The first electron miniband of an InAs/InP superlattice with ten layers in 47 nm

At zero in-plane momentum, an electron's envelope u(z) has H = −(d/dz) p (d/dz) + V, with p = (38.1/m) meV nm² for a relative mass m. These model layers repeat without end:

layer | material | d (nm) | V (meV) | m
1 | InP | 2 | 600 | 0.08
2 | InAs | 7 | 0 | 0.023
3 | InP | 3 | 600 | 0.08
4 | InAs | 8 | 0 | 0.023
5 | InP | 2.5 | 600 | 0.08
6 | InAs | 8 | 0 | 0.023
7 | InP | 2.5 | 600 | 0.08
8 | InAs | 6 | 0 | 0.023
9 | InP | 1 | 600 | 0.08
10 | InAs | 7 | 0 | 0.023

Enclose miniband 1 for all Bloch vectors, in meV.

All bounds are rounded outwards (lower ones down, upper ones up). Widths, gaps and percentages come from the printed bounds.

A free (Neumann) cut lets u jump, so it can only lower the levels. A hard (Dirichlet) one forces u = 0, and can only raise them. Neither leaves any dependence on the Bloch vector. Cutting all ten interfaces leaves boxes with levels V + p(jπ/d)², from j = 0 if free and j = 1 if hard. Here p ≈ 476.25, 1656.5, 476.25, 1656.5, 476.25, 1656.5, 476.25, 1656.5, 476.25, 1656.5 and pπ²/d² ≈ 1175, 333.7, 522.3, 255.5, 752.1, 255.5, 752.1, 454.1, 4700, 333.7. Rounded outwards, the free levels start 0, 0 and the hard ones 256, 256.

Cutting through the middles of layers 1, 3, 5, 7 and 9 leaves five wells.

between layers | lowest free levels ≥ | lowest hard levels ≤
1 and 3 | 90.69 | 115.04
3 and 5 | 80.38 | 93.91, 429.36
5 and 7 | 78.79 | 95.77
7 and 9 | 88.56 | 166.49
9 and 1 | 72.06, 405.35 | 140.81

Sorted, these put miniband 1 in [72.06, 93.91] and miniband 2 above 78.79, which doesn't separate them.

Each level is certified by a count. A layer's solution with end values u and w gives ⟨H − E⟩ = a(u² + w²) − 2buw, where q = √(|E − V|/p), a = pq cot qd and b = pq/sin qd (hyperbolic if E < V). Adding these forms gives an exact Schur complement, a cyclic matrix in which neighbouring interfaces couple by −b (the last by +b if u is antiperiodic). So the levels below E number Σ ⌊qd/π⌋, over layers with E > V, plus that matrix's negative pivots (Wittrick–Williams).

By Floquet theory the bottom of miniband 1 is the first periodic level. At E = 80.36, with p and q unrounded in the later columns:

layer | E − V | q | qd | a | b
1 | −519.64 | 1.0446 | 2.089 | 512.957 | 125.087
2 | 80.36 | 0.2203 | 1.542 | 10.594 | 365.007
3 | −519.64 | 1.0446 | 3.134 | 499.363 | 43.419
4 | 80.36 | 0.2203 | 1.762 | −70.632 | 371.628
5 | −519.64 | 1.0446 | 2.611 | 502.866 | 73.456
6 | 80.36 | 0.2203 | 1.762 | −70.632 | 371.628
7 | −519.64 | 1.0446 | 2.611 | 502.866 | 73.456
8 | 80.36 | 0.2203 | 1.322 | 92.882 | 376.491
9 | −519.64 | 1.0446 | 1.045 | 638.044 | 399.527
10 | 80.36 | 0.2203 | 1.542 | 10.594 | 365.007

From the interface before layer 1, the diagonal is 523.551, 523.551, 509.957, 428.731, 432.234, 432.234, 432.234, 595.748, 730.926, 648.638 and the corner entry −365.007. These rounded entries have pivots 524, 494, 240, 421, 104, 380, 69.2, 518, 457, 0.31, of the same signs as the exact ones, so the count is 0 + 0 = 0 and the bottom is above 80.36.

The top of miniband 1 is the first antiperiodic level. At E = 81.14:

layer | E − V | q | qd | a | b
1 | −518.86 | 1.0438 | 2.088 | 512.622 | 125.195
2 | 81.14 | 0.2213 | 1.549 | 7.906 | 366.705
3 | −518.86 | 1.0438 | 3.131 | 498.997 | 43.489
4 | 81.14 | 0.2213 | 1.771 | −74.225 | 374.058
5 | −518.86 | 1.0438 | 2.609 | 502.510 | 73.547
6 | 81.14 | 0.2213 | 1.771 | −74.225 | 374.058
7 | −518.86 | 1.0438 | 2.609 | 502.510 | 73.547
8 | 81.14 | 0.2213 | 1.328 | 90.839 | 377.706
9 | −518.86 | 1.0438 | 1.044 | 637.817 | 399.629
10 | 81.14 | 0.2213 | 1.549 | 7.906 | 366.705

From the interface before layer 1, the diagonal is 520.528, 520.528, 506.903, 424.772, 428.285, 428.285, 428.285, 593.349, 728.656, 645.723 and the corner entry 366.705. These rounded entries have pivots 521, 490, 233, 417, 92.5, 370, 49.9, 485, 434, −0.023, of the same signs as the exact ones, so the count is 0 + 1 = 1 and the top is below 81.14.

Bisecting on the same count gives the levels for each choice of cut:

cut at | bottom ≥ | top ≤ | excess over the last row's width | time
every interface | 0 | 256 | 3.3×10⁴% | –
every barrier | 72.06 | 93.91 | 2730% | 0.4 s
middle of layer 1 only | 78.74 | 81.92 | 312% | 0.2 s on average
middle of layer 2 only | 79.81 | 81.44 | 111% | –
middle of layer 3 only | 80.217 | 81.169 | 23% | –
middle of layer 4 only | 79.84 | 81.53 | 119% | –
middle of layer 5 only | 80.15 | 81.92 | 129% | –
middle of layer 6 only | 80.36 | 82.46 | 172% | –
middle of layer 7 only | 80.06 | 83.17 | 303% | –
middle of layer 8 only | 74.57 | 82.51 | 928% | –
middle of layer 9 only | 76.62 | 82.37 | 645% | –
middle of layer 10 only | 75.41 | 82.26 | 787% | –
no cut | 80.368 | 81.140 | – | 0.2 s

The free cut in layer 9 loses about 3.7 at the bottom. Adding γu² just after it and subtracting γu² just before it changes nothing in the uncut crystal, but makes the bound 78.846 at γ = 31, 80.368 at γ = 63 and 74.919 at γ = 130 meV nm. These γ are chosen from the uncut crystal's edge state, as about half, once and twice its p(du/dz)/u ≈ 62.5 there.

With no cut, the bottom is also at most 80.369 and the top at least 81.139, so the width lies in [0.770, 0.772]. Miniband 2 starts in [83.188, 83.189], so the gap above lies in [2.048, 2.050].